Sharing out the kinetic energy in H₄³⁺ as a piece of the body-centred cubic lattice

Nuclei 1–4, each of charge 1, are fixed at (0,0,1), (1,1,0), (1,1,2) and (2,2,1), in units of 4/√3. An electron in ℝ³, at distances r₁, …, r₄ from them, has H = −½Δ − 1/r₁ − 1/r₂ − 1/r₃ − 1/r₄ in atomic units. How well do fragments of fewer than 4 nuclei bound its ground energy E from below?

Bounds are rounded outwards (lower ones down, upper ones up). Gaps, and the percentages of them closed, come from the printed bounds.

The point group D₂h makes the sites within {1,4} and {2,3} equivalent. The distances are
site | to 1 | to 2 | to 3 | to 4
1 | 0 | 4 | 4 | 6.53
2 | 4 | 0 | 4.62 | 4

If H is an average of Hamiltonians with charges on fewer sites, E is at least the average of their ground energies, since H's ground state is a trial state for each of these fragments. If each fragment's weight is shared among its images under D₂h, it's enough to match the total charges 2 on {1,4} and 2 on {2,3}. Single atoms do best with charge 4 each and the weights 1/2 and 1/2, which gives E ≥ −8. For more sites, a search with linear programs picks weights, and charges in steps of 0.25. Pairs are certified in spheroidal coordinates, larger fragments by Birman–Schwinger.

With nearest-neighbour pairs:
−½Δ − 2/r₁ − 2/r₂ (sites 4 apart) ≥ −2.511, weight 1
Its images average to H, so E ≥ −2.511.

With all pairs:
−½Δ − 2/r₁ − 2/r₄ (sites 6.53 apart) ≥ −2.307, weight 1/2
−½Δ − 2/r₂ − 2/r₃ (sites 4.62 apart) ≥ −2.438, weight 1/2
The charges add up: (1/2)(4) = 2 on {1,4}; (1/2)(4) = 2 on {2,3}. So E ≥ −(1/2)(2.307) − (1/2)(2.438) ≥ −2.373.

With triples:
−½Δ − 1.25/r₁ − 1.25/r₂ − 1.25/r₃ (sites 4, 4, 4.62 apart) ≥ −1.462, weight 2/15
−½Δ − 1.5/r₁ − 1.5/r₂ − 1.5/r₃ ≥ −1.913, weight 1/3
−½Δ − 1.25/r₁ − 1.25/r₂ − 1.25/r₄ (sites 4, 6.53, 4 apart) ≥ −1.429, weight 8/15
The charges add up: (2/15)(1.25) + (1/3)(1.5) + (8/15)(2.5) = 2 on {1,4}; (2/15)(2.5) + (1/3)(3) + (8/15)(1.25) = 2 on {2,3}. So E ≥ −(2/15)(1.462) − (1/3)(1.913) − (8/15)(1.429) ≥ −1.595.

All 4 nuclei together, with 18 Sturmian shells each, give −1.3116 ≤ E ≤ −1.3084 in 2.4 s. Gaps are measured from −1.3084.
fragments | site sets tried | lower | gap/(−E) | previous gap closed | added time
atoms | 2 | −8 | 511% | – | –
nearest-neighbour pairs | 1 | −2.511 | 92% | 82% | 70 ms
all pairs | 3 | −2.373 | 81% | 11% | 0.1 s
triples | 2 | −1.595 | 22% | 73% | 11 s

By weight, the chosen pairs are 5.58 apart, against 4.53 over all 6 pairs. Searching again without one pair and its equivalents takes −2.373 to −2.511 for {1,4} and −2.511 for {2,3}. The pair bound lets each fragment choose its own state, with these uncertified moments:
state | ⟨−½Δ⟩ | ⟨1/r⟩ at 1,4 | ⟨1/r⟩ at 2,3
{1,4}, charges 2, 2 | 2.00 | 1.08 | –
{2,3}, charges 2, 2 | 1.98 | – | 1.10
all 4 | 0.37 | 0.341 | 0.497
On average they pay 1.99 of kinetic energy for 4.36 of attraction, where the real state pays 0.37 for 1.7.

The nuclei repel by at least 1.369, so the −1.595 from triples, unlike the atoms' bound, puts this geometry above −0.5, the energy of hydrogen and 3 distant bare nuclei.